Exactly solvable pieces for the spin-1 Heisenberg model on the simplex-decorated NbO net, J = (1, 3/4, 3/4)

Spins 1 sit on the infinite NbO net with every site replaced by a fully connected group of sites, one for each of its bonds. Its 3D cell has twelve sites (A1 to A12), and A7(−1,−1,0) is A7 shifted by (−1,−1,0) cells. Each cell's 24 bonds form three symmetry classes:
class 1, J₁ = 1: A1–A3, A1–A4, A2–A3, A2–A4, A5–A6, A5–A8, A6–A7, A7–A8, A9–A10, A9–A12, A10–A11, A11–A12 (making squares)
class 2, J₂ = 3/4: A1–A2, A3–A4, A5–A7, A6–A8, A9–A11, A10–A12 (making dimers)
class 3, J₃ = 3/4: A1–A7(−1,−1,0), A2–A5, A3–A9, A4–A11(−1,0,−1), A6–A10(0,1,0), A8–A12(0,0,−1) (making dimers)
H = Σ J Sᵢ·Sⱼ counts each bond once, with ħ = 1. Bound the ground-state energy per site, e.

Decimal bounds are rounded outwards (lower ones down, upper ones up). Gaps and percentages come from the printed numbers.

Let cₖ be the mean of ⟨S·S⟩ over class k. The classes have 1, 1/2 and 1/2 bonds per site, so e = c₁ + (3/8)c₂ + (3/8)c₃. An operator inequality on a small piece, averaged over its symmetry copies, constrains c₁, c₂ and c₃ in any state. Minimizing e under such constraints gives a lower bound. A piece's sites are numbered as listed, and a sum of spins shares its letter with its quantum number.

Single bonds allow −2 ≤ c₁, c₂, c₃ ≤ 1, so e ≥ −7/2, with the optimum c = (−2, −2, −2).

Stars.
(a) On the three-arm star {A1, A2, A3, A4}, K = S₂+S₃+S₄ and T = S₁+K give S₁·K = (1/2)T(T+1) − (1/2)K(K+1) − 1, with minimum −4 at (K, T) = (3, 2) (next −3 at (2, 1), then −2 at (1, 0)). Its bonds 1–3, 1–4 (class 1) and 1–2 (class 2) give 2c₁ + c₂ ≥ −4, which the last optimum's −6 violates.
(b) The three-arm star {A1, A3, A4, A7(−1,−1,0)} has the levels of (a). Its bonds 1–2, 1–3 (class 1) and 1–4 (class 3) give 2c₁ + c₃ ≥ −4, which the last optimum's −6 violates.
(c) On the four-arm star {A1, A2, A3, A4, A7(−1,−1,0)}, K = S₂+S₃+S₄+S₅ and T = S₁+K give S₁·K = (1/2)T(T+1) − (1/2)K(K+1) − 1, with minimum −5 at (K, T) = (4, 3) (next −4 at (3, 2), then −3 at (2, 1)). Its bonds 1–3, 1–4 (class 1), 1–2 (class 2) and 1–5 (class 3) give 2c₁ + c₂ + c₃ ≥ −5, which the last optimum's −8 violates.
By (a), (b) and (c), e = (1/8)(2c₁ + c₂) + (1/8)(2c₁ + c₃) + (1/4)(2c₁ + c₂ + c₃) ≥ −1/2 − 1/2 − 5/4 = −9/4, now at c = (−3/2, −1, −1).

Simplices.
(d) On the tetrahedron {A1, A2, A3, A4}, T = S₁+S₂+S₃+S₄ gives S₁·S₂ + S₁·S₃ + S₁·S₄ + S₂·S₃ + S₂·S₄ + S₃·S₄ = (1/2)T(T+1) − 4, with minimum −4 at T = 0 (next −3 at 1, then −1 at 2). Its bonds 1–3, 1–4, 2–3, 2–4 (class 1) and 1–2, 3–4 (class 2) give 4c₁ + 2c₂ ≥ −4, which the last optimum's −8 violates.
By c₃ ≥ −2, (b) and (d), e = (1/4)c₃ + (1/8)(2c₁ + c₃) + (3/16)(4c₁ + 2c₂) ≥ −1/2 − 1/2 − 3/4 = −7/4, now at c = (−1, 0, −2).

Complete multipartite pieces gain nothing, as c = (−1, 0, −2) still satisfies both inequalities kept for these pieces: 4c₁ ≥ −6, from equal weights on the square {A1, A2, A3, A4} (opposite corners first); and 2c₁ + 2c₂ ≥ −6, from equal weights on the square {A1, A3, A2, A4} (opposite corners first).

Pieces with weighted inner bonds.
(e) On the tailed triangle {A1, A7(−1,−1,0), A3, A4}, K = S₃+S₄, L = S₂+K and T = S₁+L give 2S₁·L + S₃·S₄ = T(T+1) − L(L+1) + (1/2)K(K+1) − 4, with minimum −7 at (K, L, T) = (1, 2, 1) and (2, 3, 2) (next −6 at (0, 1, 0)). Its bonds 1–3, 1–4 (class 1), 3–4 (class 2) and 1–2 (class 3), counted with their weights, give 4c₁ + c₂ + 2c₃ ≥ −7, which the last optimum's −8 violates.
(f) On the 5-site piece {A1, A7(−1,−1,0), A2, A3, A4}, K = S₃+S₄+S₅, L = S₂+K and T = S₁+L give S₁·L + S₃·S₄ + S₃·S₅ + S₄·S₅ = (1/2)T(T+1) − (1/2)L(L+1) + (1/2)K(K+1) − 4, with minimum −5 at (K, L, T) = (0, 1, 0) and (1, 2, 1) (next −4). Its bonds 1–4, 1–5, 3–4, 3–5 (class 1), 1–3, 4–5 (class 2) and 1–2 (class 3) give 4c₁ + 2c₂ + c₃ ≥ −5, which the last optimum's −6 violates.
By (e) and (f), e = (1/8)(4c₁ + c₂ + 2c₃) + (1/8)(4c₁ + 2c₂ + c₃) ≥ −7/8 − 5/8 = −3/2, now at c = (−3/2, 1, −1).

Trial states give upper bounds.
Put A3, A4, A5, A7, A10 and A12 down and A1, A2, A6, A8, A9 and A11 up in every cell. Then 12 of 12, 0 of 6 and 6 of 6 bonds are antiparallel, so c = (−1, 1, −1) and e ≤ −1.
On each antiparallel bond, with i up and j down, now apply exp(−2iθ SˣᵢSʸⱼ), and write s = sin θ, u = cos θ. These gates commute, and a partner of spin S shortens a site's mean spin by u^(2S). Summing 2S over a site's partners gives m = 6. With g = uᵐ⁻¹, a gated bond's ⟨S·S⟩ is multiplied by gᵢgⱼ + s(gᵢ + gⱼ), and any other's by u^(2S) for each partner that its ends don't share:
  c₁ = −u¹⁰ − 2su⁵
  c₂ = u⁴
  c₃ = −u¹⁰ − 2su⁵
At s = 0.19, c ≈ (−1.178698, 0.929103, −1.178698) and e ≤ −1.2722.
Or isolate the tetrahedra {A1, A2, A3, A4}, {A5, A7, A6, A8} and {A9, A11, A10, A12}, repeated in every cell. Rotation-averaged ground states make all other bonds vanish. On {A1, A2, A3, A4}, K = S₁+S₂, L = S₃+S₄ and T = K+L give K·L + (3/4)S₃·S₄ + (3/4)S₁·S₂ = (1/2)T(T+1) − (1/8)L(L+1) − (1/8)K(K+1) − 3, with minimum −9/2 at (K, L, T) = (2, 2, 0). So e ≤ (−3 × 9/2)/12 = −9/8 = −1.125.

Each row keeps the pieces above it, except in the last column. Gaps run from the exact fractions above to the −1.2722 of the gated state, relative to its magnitude.
pieces added | inequalities kept for these pieces (the strongest for each left side) | e ≥ | gap | e ≥ from these and single bonds
single bonds | 6 | −3.5000 | 175% | −3.5000
stars | 8 | −2.2500 | 77% | −2.2500
simplices | 1 | −1.7500 | 38% | −1.8750
complete multipartite pieces | 2 | −1.7500 | 38% | −2.8125
pieces with weighted inner bonds | 44 | −1.5000 | 18% | −1.5000
The last column also rests on:
  for simplices, e = (1/8)(−c₂) + (3/8)c₃ + (1/4)(4c₁ + 2c₂) ≥ −1/8 − 3/4 − 1 = −15/8
  for complete multipartite pieces, e = (3/8)c₃ + (5/32)(4c₁) + (3/16)(2c₁ + 2c₂) ≥ −3/4 − 15/16 − 9/8 = −45/16
Of the inequalities kept in all rows together, 47 aren't printed above, as no bound in the table needs them.

So −1.5000 ≤ e ≤ −1.2722. The gated state leaves slack 0.8569 in (e) and 0.9647 in (f). Multiplied by 1/8 and 1/8, that is 47% and 53% of the gap of 0.2278. With e ≤ −1.2722, single bonds and the lettered inequalities force −1.500 ≤ c₁ ≤ 0.162; c₂ ≥ −1.823; c₃ ≤ −0.392.

Varying J₃ alone also uses:
  6c₁ + 3c₂ + 2c₃ ≥ −8, from weights 2 (1–2, 1–3, 1–4, 1–5) and 1 (3–4, 3–5, 4–5) on the 5-site piece {A1, A7(−1,−1,0), A2, A3, A4}
The bound is then a broken line:
J₃ | optimal c | e ≥
0 to 5/6 | (−3/2, 1, −1) | −9/8 − (1/2)J₃
5/6 to 2 | (−5/6, 1/3, −2) | −17/24 − J₃